Where Temple's bound loses for ¹A₁′, ³E′ and ¹E′ in two electrons on six charges 5/4 (triangle with its midpoints, R = 1.5 bohr)

Two electrons move in the continuum around fixed point charges: X(1), X(2) and X(3) form an equilateral triangle of side 2R, and X(4), X(5) and X(6) are the midpoints of the sides opposite them, in that order, where R = 1.5. In atomic units Ĥ = h₁ + h₂ + 1/r₁₂, with h = −∇²/2 − (5/4)/r_X(1) − (5/4)/r_X(2) − (5/4)/r_X(3) − (5/4)/r_X(4) − (5/4)/r_X(5) − (5/4)/r_X(6). Energies omit the Coulomb energy among the centres, 9·(25/16)/1.5 + 3·(25/16)/2.598 + 3·(25/16)/3 ≈ 12.742. The point group is D3h, with X(1) at (1.73, 0, 0) and X(4) at (−0.87, 0, 0) and the others placed by symmetry. In each of the sectors ¹A₁′ (totally symmetric), ³E′ (transforming like x) and ¹E′, the levels are E₀ ≤ E₁ ≤ …, with each multiplet counted once. How is a trial function's residual spread over kinetic energy, and what does weighting it gain?

Bounds are rounded outwards (lower ones and ρ down, upper ones up), and gaps and percentages come from the printed numbers. Gaps, w and w·m are rounded up, and shares of ‖r‖² down.

Certified lower bounds on the levels of h include −4.996 (1a₁′), −4.009 (1e′), −3.057 (2a₁′), −3.029 (2e′) and −2.158 (3e′). Their sums bound the levels of Ĥ, as the repulsion is positive. Bazley's projection, 1/r₁₂ ≥ (Q r₁₂ Q)⁻¹ with Q spanned by the pairs of 34 orbitals, restores part of it:

sector | some low configurations without repulsion | Bazley's E₀ ≥ | Bazley's E₁ ≥
¹A₁′ | (1a₁′)² −9.992, 1a₁′ 2a₁′ −8.053, (1e′)² −8.018 | −9.212 | −7.494
³E′ | 1a₁′ 1e′ −9.005, 1a₁′ 2e′ −8.025, 1a₁′ 3e′ −7.154 | −8.465 | −7.494
¹E′ | 1a₁′ 1e′ −9.005, 1a₁′ 2e′ −8.025, (1e′)² −8.018 | −8.232 | −7.571

For a normalized ψ of K symmetrized correlated Gaussians, λ = ⟨Ĥ⟩ is an upper bound and r = (Ĥ − λ)ψ is the residual. If λ < ρ ≤ E₁, then (Ĥ − E₀)(Ĥ − ρ) ≥ 0, which gives Temple's E₀ ≥ λ − ‖r‖²/(ρ − λ). Even with half its kinetic energy, h is certified to stay above −6. So with T the electrons' kinetic energy and any s > 0, Ĥ + c ≥ (T + s)/2 for c = 12 + s/2. Dividing the product by Ĥ + c discounts the residual's short wavelengths, and gives the weighted bound E₀ ≥ λ − μ(ρ + c)/(ρ − λ) for a certified μ ≥ 2⟨r|(T + s)⁻¹|r⟩. Both norms are rounded up far enough to cover the rounding of λ.

Both norms come from m(t) = ⟨r|exp(−tT)|r⟩, in which kinetic energies above about 1/t are damped: ‖r‖² = m(0), and μ must be at least 2∫exp(−st)m(t)dt over t > 0. That integrand is convex, so trapezoids overestimate it, and any μ ≥ Σ w·m will do. The weight w is exp(−st) times the lengths of the intervals beside t, with 2/s for the unbounded one. Each sector's first table has m for several bases, and that sum for the largest, all rounded up. Its second compares some smaller bases' gaps with their error, estimated by the height δ of their λ above the best one.

¹A₁′ has ρ = −7.494, s = 2 and c = 13:

t | m, K = 8 | m, K = 32 | m, K = 128 | w | w·m
0 | 1.15 | 0.315 | 0.0475 | 2.00×10⁻⁵ | 9.50×10⁻⁷
2×10⁻⁵ | not computed | not computed | 0.00512 | 0.000100 | 5.12×10⁻⁷
0.0001 | not computed | 0.106 | 0.00182 | 0.000480 | 8.74×10⁻⁷
0.0005 | not computed | 0.0374 | 0.000608 | 0.00190 | 1.16×10⁻⁶
0.002 | 0.346 | 0.0167 | 0.000224 | 0.00947 | 2.13×10⁻⁶
0.01 | 0.110 | 0.00570 | 6.84×10⁻⁵ | 0.0471 | 3.23×10⁻⁶
0.05 | 0.0300 | 0.00121 | 1.39×10⁻⁵ | 0.172 | 2.40×10⁻⁶
0.2 | 0.00515 | 0.000183 | 1.52×10⁻⁶ | 0.637 | 9.69×10⁻⁷
1 | 0.000335 | 7.76×10⁻⁶ | 8.09×10⁻⁸ | 0.244 | 1.98×10⁻⁸

The sum is at most 1.23×10⁻⁵. With μ = 1.23×10⁻⁵ and λ = −9.1757328 the gap is 1.23×10⁻⁵·5.506/1.6817328 ≤ 0.0000403, against Temple's 0.0475/1.6817328 ≤ 0.0283. So E₀ ∈ [−9.1757731, −9.1757328].

K | λ | δ | ‖r‖² | μ | Temple gap/δ | weighted gap/δ
2 | −9.104 | 0.0717 | 2.30 | 0.143 | 20 | 6.8
4 | −9.147 | 0.0287 | 1.63 | 0.0628 | 34 | 7.3
8 | −9.1674 | 0.00833 | 1.15 | 0.0194 | 82 | 7.7
16 | −9.1735 | 0.00223 | 0.556 | 0.00526 | 148 | 7.7
32 | −9.17538 | 0.000353 | 0.315 | 0.000907 | 531 | 8.4

³E′ has ρ = −7.494, s = 2 and c = 13:

t | m, K = 8 | m, K = 32 | m, K = 128 | w | w·m
0 | 1.50 | 0.454 | 0.113 | 2.00×10⁻⁵ | 2.26×10⁻⁶
2×10⁻⁵ | not computed | not computed | 0.0265 | 0.000100 | 2.65×10⁻⁶
0.0001 | not computed | not computed | 0.00838 | 0.000480 | 4.03×10⁻⁶
0.0005 | not computed | 0.106 | 0.00303 | 0.00190 | 5.76×10⁻⁶
0.002 | 0.634 | 0.0522 | 0.00119 | 0.00947 | 1.13×10⁻⁵
0.01 | 0.237 | 0.0193 | 0.000370 | 0.0471 | 1.75×10⁻⁵
0.05 | 0.0628 | 0.00425 | 8.16×10⁻⁵ | 0.172 | 1.41×10⁻⁵
0.2 | 0.0103 | 0.000613 | 1.02×10⁻⁵ | 0.637 | 6.50×10⁻⁶
1 | 0.000510 | 2.94×10⁻⁵ | 4.43×10⁻⁷ | 0.244 | 1.09×10⁻⁷

The sum is at most 6.43×10⁻⁵. With μ = 6.43×10⁻⁵ and λ = −8.453338 the gap is 6.43×10⁻⁵·5.506/0.959338 ≤ 0.000370, against Temple's 0.113/0.959338 ≤ 0.118. So E₀ ∈ [−8.453708, −8.453338].

K | λ | δ | ‖r‖² | μ | Temple gap/δ | weighted gap/δ
2 | −8.305 | 0.148 | 2.56 | 0.247 | 21 | 11
4 | −8.396 | 0.0573 | 2.13 | 0.108 | 41 | 12
8 | −8.435 | 0.0183 | 1.50 | 0.0379 | 87 | 12
16 | −8.4482 | 0.00514 | 0.841 | 0.0120 | 171 | 13
32 | −8.4521 | 0.00124 | 0.454 | 0.00297 | 382 | 14

¹E′ has ρ = −7.571, s = 2 and c = 13:

t | m, K = 8 | m, K = 32 | m, K = 128 | w | w·m
0 | 1.62 | 0.577 | 0.120 | 0.000100 | 1.20×10⁻⁵
0.0001 | not computed | not computed | 0.0149 | 0.000500 | 7.45×10⁻⁶
0.0005 | not computed | 0.165 | 0.00535 | 0.00190 | 1.02×10⁻⁵
0.002 | 0.786 | 0.0674 | 0.00201 | 0.00947 | 1.91×10⁻⁵
0.01 | 0.348 | 0.0253 | 0.000644 | 0.0471 | 3.04×10⁻⁵
0.05 | 0.110 | 0.00711 | 0.000149 | 0.172 | 2.57×10⁻⁵
0.2 | 0.0212 | 0.00119 | 1.76×10⁻⁵ | 0.637 | 1.13×10⁻⁵
1 | 0.00108 | 4.74×10⁻⁵ | 7.56×10⁻⁷ | 0.244 | 1.85×10⁻⁷

The sum is at most 0.000117. With μ = 0.000117 and λ = −8.18743 the gap is 0.000117·5.429/0.61643 ≤ 0.00104, against Temple's 0.120/0.61643 ≤ 0.195. So E₀ ∈ [−8.18847, −8.18743].

K | λ | δ | ‖r‖² | μ | Temple gap/δ | weighted gap/δ
1 | −7.923 | 0.264 | 2.84 | 0.407 | 31 | 24
2 | −8.018 | 0.169 | 2.45 | 0.260 | 32 | 19
4 | −8.100 | 0.0874 | 2.45 | 0.157 | 53 | 18
8 | −8.155 | 0.0324 | 1.62 | 0.0600 | 86 | 17

At most 2.72 m(t) of ‖r‖² can lie at kinetic energies T < 1/t, so the rest lies higher. That share is shown for the largest basis, using a lower bound on its ‖r‖². The table also gives the factors by which the error and the two norms fall as K grows, and the enclosure's width relative to the ionization energy (the ion's ground energy, from a separate trial function, less this level's upper bound: −4.994 + 9.175 = 4.181 for ¹A₁′, −4.994 + 8.453 = 3.459 for ³E′, −4.994 + 8.187 = 3.193 for ¹E′).

sector | share of ‖r‖² | K | δ falls by | μ by | ‖r‖² by | width | seconds for the largest basis
¹A₁′ | 1 − 2.72·0.00512/0.0473 ≥ 70% at T > 50000 | 8 → 32 | 24 | 21 | 3.7 | 0.00096% | 84
³E′ | 1 − 2.72·0.00838/0.112 ≥ 79% at T > 10000 | 8 → 32 | 15 | 13 | 3.3 | 0.011% | 81
¹E′ | 1 − 2.72·0.00535/0.119 ≥ 87% at T > 2000 | 2 → 8 | 5.2 | 4.3 | 1.5 | 0.033% | 76